# Squares built from the electrons' equations of motion: 3 electrons in 4 orbitals of the radical C=B[SiH2] with the three bonds at C each 32° out of plane

The radical CH₄BSi (SMILES C=B[SiH2]), with the three bonds at C each 32° out of plane. Bond lengths in Å: B–Si 1.85; C–H5 1.08. We keep 3 electrons in 4 atom-centred combinations of ROHF/cc-pVDZ orbitals of the doublet, and freeze the other 26. They are 1 = sp(C→H5), 2 = s(H5), 3 = p(B), 4 = pz(Si). Only the Coulomb integrals (pp|qq) are kept, and the mean field of the others is included in h.

H = Σ h_pq E_pq + ½ Σ (pq|rs) (E_pq E_rs − δ_qr E_ps), where E_pq = a†_p↑ a_q↑ + a†_p↓ a_q↓. It is defined by these rounded integrals, in units of 5 millihartree, with h_pq = h_qp and (pq|rs) = (qp|rs) = (rs|pq). Any others are zero.
h11 = −210, h22 = −189, h33 = −144, h44 = −118, h12 = −77, h13 = −23, h14 = 3, h23 = −8, h34 = −21
(11|11) = 151, (11|22) = 96, (11|33) = 64, (11|44) = 31, (22|22) = 159, (22|33) = 52, (22|44) = 29, (33|33) = 99, (33|44) = 49, (44|44) = 74

Proved bounds are rounded outwards, and the gaps between them come from the printed numbers. Means, estimates and other approximate numbers below are rounded one at a time, so a list of them can miss its exact total in the last digit, and one that shows as zero may just be small. The bounds and gains that are used to compare choices come from unrounded coefficients, so a proof with rounded ones can differ from them. Choices that are combined are tuned again together, so their gains do not simply add.

The aim is to bound the lowest energy E of 3 electrons from below, with one pair of squares for each spin orbital. Write a1 = a_1↑, s1↓ = 2 a†_1↓ a_1↓ − 1, z1 = E_11 − 1, T12 = E_12 + E_21 and |A|² = A†A. In these terms,
H = −340 + 56.5 z1 + 67.5 z2 + 70.5 z3 + 28 z4 − 77 T12 − 23 T13 + 3 T14 − 8 T23 − 21 T34 + 75.5 z1² + 79.5 z2² + 49.5 z3² + 37 z4² + 96 z1 z2 + 64 z1 z3 + 31 z1 z4 + 52 z2 z3 + 29 z2 z4 + 49 z3 z4

## A trial state

For an upper bound use a Gutzwiller state ψ. Start from the determinant with these molecular orbitals, given as unnormalized combinations of orbitals 1 to 4:
two electrons in (20, 19, 6, 1)
one up electron in (−2, −2, 9, 20)
Expand it in occupations of the original orbitals, and multiply each term by g_p for every doubly occupied p, with g = (0.9, 0.75, 0.85, 0.85).
Summing exactly over its determinants gives, after rounding,
⟨z⟩ ≈ (0.06, −0.15, −0.74, −0.18), with the variances (0.41, 0.40, 0.21, 0.15)
⟨T12⟩ ≈ 1.87, ⟨T13⟩ ≈ 0.58, ⟨T14⟩ ≈ −0.07, ⟨T23⟩ ≈ 0.51, ⟨T34⟩ ≈ 0.76
and E ≤ −509.44.

## The squares

The commutator [a_p, H] is a sum of hops h_pq a_q, plus a_p times the potential of the other electrons. Take an operator of that form, with adjustable coefficients:
B_p = (φ_p + Δ_p s_p↓) a_p + Σ f_pq a_q, with φ_p = v_p + Σ Λ_pq z_q, and both sums over q ≠ p.
If B_p were exactly [a_p, H − μN], and removing an electron from p and adding one to it each cost a sharp energy w, measured from the chemical potential μ, then w a_p + B_p and w a_p† − B_p† would both annihilate the ground state. Scaling w and B_p together only changes the weight of their squares, so our w needn't be that energy. So let G_p be (|w a_p + B_p|² + |w a_p† − B_p†|²)/4w, plus the same with the spins exchanged. Its terms with six fermion operators cancel, and expanding gives
G_p = w/2 + ½ Σ f_pq (1 − Λ_pq/2w) T_pq + Δ_p (2 z_p² − 1) + (1 + Δ_p/w) φ_p z_p + (Σ f_pq² + Δ_p² + φ_p²)/2w ≥ 0.
We allow an f_pq only where h_pq isn't zero. Then f_pq + f_qp ≈ 2 h_pq would pay for a whole hop, though it is usually best to pay for only part. Each Δ_p takes 2 Δ_p z_p² out of the repulsion, and the constant is least when w² ≈ Σ f_pq² + Δ_p² + v_p². Whatever hopping is left over can still be bounded by filling levels, and whatever repulsion is left over can be dropped, so long as it stays positive.

## Using only each orbital's own repulsion

Begin with every Λ = 0. For charges that add up to zero, the repulsion is at least about 17.1 Σ z², so equal Δ could be at most about 8.6. Tuning all the coefficients numerically, and keeping the best of five attempts after rounding, gives
w1 = 34.6, B1 = (−0.1 + 7 s1↓) a1 − 31.1 a2 − 12.9 a3 − 3.3 a4
w2 = 74.3, B2 = (17.4 + 21.2 s2↓) a2 − 66.9 a1 − 20.8 a3
w3 = 21.3, B3 = (18.5 + 11.9 s3↓) a3 − 8 a1 − 5.9 a2 − 10.7 a4
w4 = 2, B4 = (0.9 + 1.5 s4↓) a4 − 0.2 a1 − a3

Expanded and rounded, without the terms that round to zero, these give
G1 ≈ 27.5 − 0.1 z1 − 15.6 T12 − 6.5 T13 − 1.7 T14 + 14 z1²
G2 ≈ 54 + 22.4 z2 − 33.5 T12 − 10.4 T23 + 42.4 z2²
G3 ≈ 15.1 + 28.8 z3 − 4 T13 − 3 T23 − 5.4 T34 + 23.8 z3²
G4 ≈ 0.5 + 1.6 z4 − 0.1 T14 − 0.5 T34 + 3 z4²

What the unrounded G leave is
H − Σ G ≈ −437.2 + 56.6 z1 + 45.1 z2 + 41.7 z3 + 26.4 z4 − 28 T12 − 12.6 T13 + 4.8 T14 + 5.4 T23 − 15.2 T34 + 61.5 z1² + 37.1 z2² + 25.7 z3² + 34 z4² + 96 z1 z2 + 64 z1 z3 + 31 z1 z4 + 52 z2 z3 + 29 z2 z4 + 49 z3 z4
Exact elimination shows that its quadratic part W(z), before rounding, is nonnegative for charges that add up to zero, so we can drop the square W(z − m), with the tuned centre m = (0, −0.16, −0.59, −0.25), which has the same sum as z. With the unrounded coefficients, that leaves a constant of at least −420.28 and a matrix of terms in the E_pq whose eigenvalues, rounded down, are −33.84, −33.64, −4.1 and 29.29. Filling the lowest gives E ≥ −420.28 − 2·33.84 − 33.64 = −521.6.

The lower bound is at most 12.16 below the upper bound. Evaluating each nonnegative part in ψ shows where that slack lies.

| part | slack |
| --- | --- |
| G1 | 0.77 |
| G2 | 0.89 |
| G3 | 3.92 |
| G4 | 0.41 |
| the dropped square W(z − m) | 4.27 |
| the one-electron part, above its minimum | 1.90 |

## Adding the other orbitals' charges

The Δ are limited by the patterns of charges on which W nearly vanishes, and it is smallest on about (−0.9, 1.0, 0.1, −0.3). These squares make each charge fluctuate, but say nothing about how different charges are correlated, so the bound acts as if they fluctuated together in the cheapest way. A term Λ_pq lets G_p limit the covariance of z_p and z_q, so it should help most where the covariance that the bound assumes is furthest from that in ψ. The table has every pair. The last column is the gain from allowing that pair's two Λ (computed, allowing several squares for each orbital, and not proved).

| pair | covariance that the bound assumes | in ψ | gain |
| --- | --- | --- | --- |
| 1–2 | −0.36 | −0.37 | 1.22 |
| 1–3 | −0.22 | −0.04 | 1.01 |
| 1–4 | 0.18 | −0.01 | 1.32 |
| 2–3 | 0.18 | −0.03 | 1.37 |
| 2–4 | −0.16 | 0.00 | 0.98 |
| 3–4 | −0.12 | −0.14 | 0.88 |

A pair can help with others though not alone, so we start from all those in the table, and leave out each in turn, smallest gain first, if 90% of their combined gain remains. With several squares still allowed, all the pairs in the table would together gain about 2.88, and 1–2 and 2–3 alone give 2.67 of that. Tuning again as before, with just one G for each orbital, gives
w1 = 68, B1 = (3.4 + 24.9 s1↓ + 20.8 z2) a1 − 52 a2 − 22.4 a3 − 2.6 a4
w2 = 76.3, B2 = (13.9 + 27.1 s2↓ + 16.1 z1 − 8.2 z3) a2 − 61.7 a1 − 20.7 a3
w3 = 5.9, B3 = (5.4 + 3.5 s3↓ − 0.4 z2) a3 − 1.9 a1 − 1.6 a2 − 2.9 a4
w4 = 17.3, B4 = (7.6 + 14.9 s4↓) a4 − 0.7 a1 − 8.6 a3

Expanded and rounded, without the terms that round to zero, these give
G1 ≈ 37.4 + 4.6 z1 + z2 − 22 T12 − 11.2 T13 − 1.3 T14 + 49.8 z1² + 3.2 z2² + 28.4 z1 z2
G2 ≈ 44.9 + 2.9 z1 + 18.8 z2 − 1.5 z3 − 27.6 T12 − 10.9 T23 + 1.7 z1² + 54.2 z2² + 0.4 z3² + 21.8 z1 z2 − 1.7 z1 z3 − 11.1 z2 z3
G3 ≈ 4.2 − 0.4 z2 + 8.6 z3 − T13 − 0.8 T23 − 1.5 T34 + 7 z3² − 0.6 z2 z3
G4 ≈ 4 + 14.1 z4 − 0.4 T14 − 4.3 T34 + 29.8 z4²

What the unrounded G leave is
H − Σ G ≈ −430.4 + 48.9 z1 + 48 z2 + 63.4 z3 + 13.9 z4 − 27.4 T12 − 10.9 T13 + 4.7 T14 + 3.7 T23 − 15.3 T34 + 24 z1² + 22.1 z2² + 42.1 z3² + 7.2 z4² + 45.8 z1 z2 + 65.7 z1 z3 + 31 z1 z4 + 63.7 z2 z3 + 29 z2 z4 + 49 z3 z4
Exact elimination shows that its quadratic part W(z), before rounding, is nonnegative for charges that add up to zero, so we can drop the square W(z − m), with the tuned centre m = (−0.1, −0.28, −0.49, −0.13), which has the same sum as z. With the unrounded coefficients, that leaves a constant of at least −419.69 and a matrix of terms in the E_pq whose eigenvalues, rounded down, are −33.02, −32.98, −2.08 and 27.28. Filling the lowest gives E ≥ −419.69 − 2·33.02 − 32.98 = −518.71.

The lower bound is at most 9.27 below the upper bound. Evaluating each nonnegative part in ψ shows where that slack lies.

| part | slack |
| --- | --- |
| G1 | 1.53 |
| G2 | 1.31 |
| G3 | 1.07 |
| G4 | 3.55 |
| the dropped square W(z − m) | 0.21 |
| the one-electron part, above its minimum | 1.60 |

## Result

So −518.71 ≤ E ≤ −509.44 is proved for this Hamiltonian. The window is 9.27 wide (about 46 millihartree). Diagonalizing in floating point gives E ≈ −509.54, which isn't part of the proof.

# The same method for the π electrons of the pentadienyl cation with its C3–C4 bond stretched to 1.80 Å

The pentadienyl cation (C₅H₇⁺, SMILES C=C[CH+]C=C, with its heavy atoms numbered from the left), with its C3–C4 bond stretched from 1.40 to 1.80 Å. Bond lengths in Å: C1–C2, C4–C5 1.36; C2–C3 1.40. We keep 4 electrons in 5 atom-centred combinations of RHF/6-31G orbitals, and freeze the other 32. They are 1 = p(C1), 2 = p(C2), 3 = p(C3), 4 = p(C4), 5 = p(C5). Only the Coulomb integrals (pp|qq) are kept, and the mean field of the others is included in h. Off-diagonal elements of h that are smaller than 20 millihartree are dropped.

H = Σ h_pq E_pq + ½ Σ (pq|rs) (E_pq E_rs − δ_qr E_ps), where E_pq = a†_p↑ a_q↑ + a†_p↓ a_q↓. It is defined by these rounded integrals, in units of 10 millihartree, with h_pq = h_qp and (pq|rs) = (qp|rs) = (rs|pq). Any others are zero.
h11 = −106, h22 = −127, h33 = −125, h44 = −127, h55 = −109, h12 = −14, h23 = −13, h34 = −7, h45 = −14
(11|11) = 62, (11|22) = 33, (11|33) = 20, (11|44) = 13, (11|55) = 10, (22|22) = 63, (22|33) = 32, (22|44) = 18, (22|55) = 13, (33|33) = 63, (33|44) = 27, (33|55) = 18, (44|44) = 61, (44|55) = 32, (55|55) = 61

The aim is to bound the lowest energy E of 4 electrons from below, with one pair of squares for each spin orbital. Write a1 = a_1↑, s1↓ = 2 a†_1↓ a_1↓ − 1, z1 = E_11 − 1, T12 = E_12 + E_21 and |A|² = A†A. In these terms,
H = −378 + z1 + 0.5 z2 + 3.5 z3 − 6.5 z4 − 5.5 z5 − 14 T12 − 13 T23 − 7 T34 − 14 T45 + 31 z1² + 31.5 z2² + 31.5 z3² + 30.5 z4² + 30.5 z5² + 33 z1 z2 + 20 z1 z3 + 13 z1 z4 + 10 z1 z5 + 32 z2 z3 + 18 z2 z4 + 13 z2 z5 + 27 z3 z4 + 18 z3 z5 + 32 z4 z5

## A trial state

For an upper bound use a Gutzwiller state ψ. Start from the determinant with these molecular orbitals, given as unnormalized combinations of orbitals 1 to 5:
two electrons in each of (9, 10, 7, 0, −1) and (−2, 0, 5, 18, 20)
Expand it in occupations of the original orbitals, and multiply each term by g_p for every doubly occupied p, with g = (0.45, 0.9, 0.5, 0.85, 0.45).
Summing exactly over its determinants gives, after rounding,
⟨z⟩ ≈ (−0.38, −0.03, −0.51, 0.07, −0.14), with the variances (0.30, 0.41, 0.29, 0.31, 0.29)
⟨T12⟩ ≈ 1.44, ⟨T23⟩ ≈ 1.22, ⟨T34⟩ ≈ 0.52, ⟨T45⟩ ≈ 1.72
and E ≤ −399.45.

## Using only each orbital's own repulsion

Begin with every Λ = 0. For charges that add up to zero, the repulsion is at least about 12.4 Σ z², so equal Δ could be at most about 6.2. Tuning all the coefficients numerically, and keeping the best of five attempts after rounding, gives
w1 = 12.7, B1 = (6.7 + 8.3 s1↓) a1 − 9.1 a2
w2 = 26.3, B2 = (3.1 + 5.2 s2↓) a2 − 18.9 a1 − 17.3 a3
w3 = 13.2, B3 = (6.1 + 7 s3↓) a3 − 8.7 a2 − 6.2 a4
w4 = 16.7, B4 = (1.2 + 5 s4↓) a4 − 7.8 a3 − 13.9 a5
w5 = 17, B5 = (5.8 + 8.9 s5↓) a5 − 14.1 a4

Expanded and rounded, without the terms that round to zero, these give
G1 ≈ 5.8 + 11.1 z1 − 4.6 T12 + 16.6 z1²
G2 ≈ 21.1 + 3.7 z2 − 9.5 T12 − 8.7 T23 + 10.4 z2²
G3 ≈ 7.2 + 9.3 z3 − 4.4 T23 − 3.1 T34 + 14 z3²
G4 ≈ 11.7 + 1.6 z4 − 3.9 T34 − 7 T45 + 10 z4²
G5 ≈ 8.8 + 8.8 z5 − 7.1 T45 + 17.8 z5²

What the unrounded G leave is
H − Σ G ≈ −432.6 − 10.1 z1 − 3.2 z2 − 5.8 z3 − 8.1 z4 − 14.3 z5 + 14.4 z1² + 21.1 z2² + 17.5 z3² + 20.5 z4² + 12.7 z5² + 33 z1 z2 + 20 z1 z3 + 13 z1 z4 + 10 z1 z5 + 32 z2 z3 + 18 z2 z4 + 13 z2 z5 + 27 z3 z4 + 18 z3 z5 + 32 z4 z5
Exact elimination shows that its quadratic part W(z), before rounding, is nonnegative for charges that add up to zero, so we can drop the square W(z − m), with the tuned centre m = (−0.39, −0.04, −0.31, −0.17, −0.09), which has the same sum as z. With the unrounded coefficients, that leaves a constant of at least −284.38 and a matrix of terms in the E_pq whose eigenvalues, rounded down, are −32.07, −32.07, −31.98, −31.95 and −31.93. Filling the lowest gives E ≥ −284.38 − 2·32.07 − 2·32.07 = −412.66.

The lower bound is at most 13.21 below the upper bound.

| part | slack |
| --- | --- |
| G1 | 2.40 |
| G2 | 1.07 |
| G3 | 3.23 |
| G4 | 1.02 |
| G5 | 0.84 |
| the dropped square W(z − m) | 4.37 |
| the one-electron part, above its minimum | 0.28 |

## Adding the other orbitals' charges

The Δ are limited by the patterns of charges on which W nearly vanishes, and it is smallest on about (−0.7, 1.0, −0.6, 0.2, 0.1). The table has every pair. The last column is the gain from allowing that pair's two Λ (computed, allowing several squares for each orbital, and not proved).

| pair | covariance that the bound assumes | in ψ | gain |
| --- | --- | --- | --- |
| 1–2 | −0.24 | −0.21 | 0.76 |
| 1–3 | 0.16 | −0.07 | 0.75 |
| 1–4 | −0.10 | −0.01 | 0.10 |
| 1–5 | 0.03 | −0.01 | 0.02 |
| 2–3 | −0.28 | −0.18 | 0.94 |
| 2–4 | 0.25 | −0.01 | 0.27 |
| 2–5 | −0.13 | −0.01 | 0.10 |
| 3–4 | −0.23 | −0.03 | 0.46 |
| 3–5 | 0.14 | −0.01 | 0.30 |
| 4–5 | −0.27 | −0.26 | 0.35 |

A pair can help with others though not alone, so we start from all those in the table, and leave out each in turn, smallest gain first, if 90% of their combined gain remains. With several squares still allowed, all the pairs in the table would together gain about 2.47, and 1–2, 2–3, 3–4 and 4–5 alone give 2.29 of that. Tuning again as before, with just one G for each orbital, gives
w1 = 17.1, B1 = (9.8 + 12.1 s1↓ + 5.7 z2) a1 − 10.3 a2
w2 = 33.1, B2 = (6.2 + 10.1 s2↓ + 6.3 z1) a2 − 21.5 a1 − 20.9 a3
w3 = 12.7, B3 = (7.4 + 8.6 s3↓ + 5.2 z2 + 4.1 z4) a3 − 6.4 a2 − 4.3 a4
w4 = 24.6, B4 = (2.3 + 10.1 s4↓ − z3 + 3.9 z5) a4 − 10.2 a3 − 18.9 a5
w5 = 21, B5 = (8.1 + 13 s5↓ + 9.4 z4) a5 − 13.6 a4

Expanded and rounded, without the terms that round to zero, these give
G1 ≈ 6.6 + 16.7 z1 + 3.3 z2 − 4.3 T12 + 24.2 z1² + z2² + 9.7 z1 z2
G2 ≈ 22.2 + 1.2 z1 + 8.1 z2 − 9.7 T12 − 10.5 T23 + 0.6 z1² + 20.2 z2² + 8.2 z1 z2
G3 ≈ 5.2 + 3 z2 + 12.4 z3 + 2.4 z4 − 2.5 T23 − 1.8 T34 + 1.1 z2² + 17.2 z3² + 0.7 z4² + 8.7 z2 z3 + 1.7 z2 z4 + 6.9 z3 z4
G4 ≈ 13.8 − 0.1 z3 + 3.2 z4 + 0.4 z5 − 5.2 T34 − 8.7 T45 + 20.2 z4² + 0.3 z5² − 1.4 z3 z4 − 0.2 z3 z5 + 5.5 z4 z5
G5 ≈ 7.5 + 3.6 z4 + 13.1 z5 − 5.3 T45 + 2.1 z4² + 26 z5² + 15.2 z4 z5

What the unrounded G leave is
H − Σ G ≈ −433.2 − 16.9 z1 − 13.9 z2 − 8.8 z3 − 15.8 z4 − 19 z5 + 6.2 z1² + 9.3 z2² + 14.3 z3² + 7.5 z4² + 4.2 z5² + 15 z1 z2 + 20 z1 z3 + 13 z1 z4 + 10 z1 z5 + 23.3 z2 z3 + 16.3 z2 z4 + 13 z2 z5 + 21.5 z3 z4 + 18.2 z3 z5 + 11.3 z4 z5
Exact elimination shows that its quadratic part W(z), before rounding, is nonnegative for charges that add up to zero, so we can drop the square W(z − m), with the tuned centre m = (−0.4, −0.09, −0.36, −0.08, −0.07), which has the same sum as z. With the unrounded coefficients, that leaves a constant of at least −281.52 and a matrix of terms in the E_pq whose eigenvalues, rounded down, are −32.2, −32.2, −32.19, −32.16 and −32.16. Filling the lowest gives E ≥ −281.52 − 2·32.2 − 2·32.2 = −410.32.

The lower bound is at most 10.87 below the upper bound.

| part | slack |
| --- | --- |
| G1 | 3.16 |
| G2 | 1.49 |
| G3 | 3.10 |
| G4 | 1.37 |
| G5 | 1.31 |
| the dropped square W(z − m) | 0.33 |
| the one-electron part, above its minimum | 0.09 |
| rounding of the total and of the rows above | 0.02 |

## Result

So −410.32 ≤ E ≤ −399.45 is proved for this Hamiltonian. The window is 10.87 wide (about 109 millihartree). Diagonalizing in floating point gives E ≈ −399.62, which isn't part of the proof.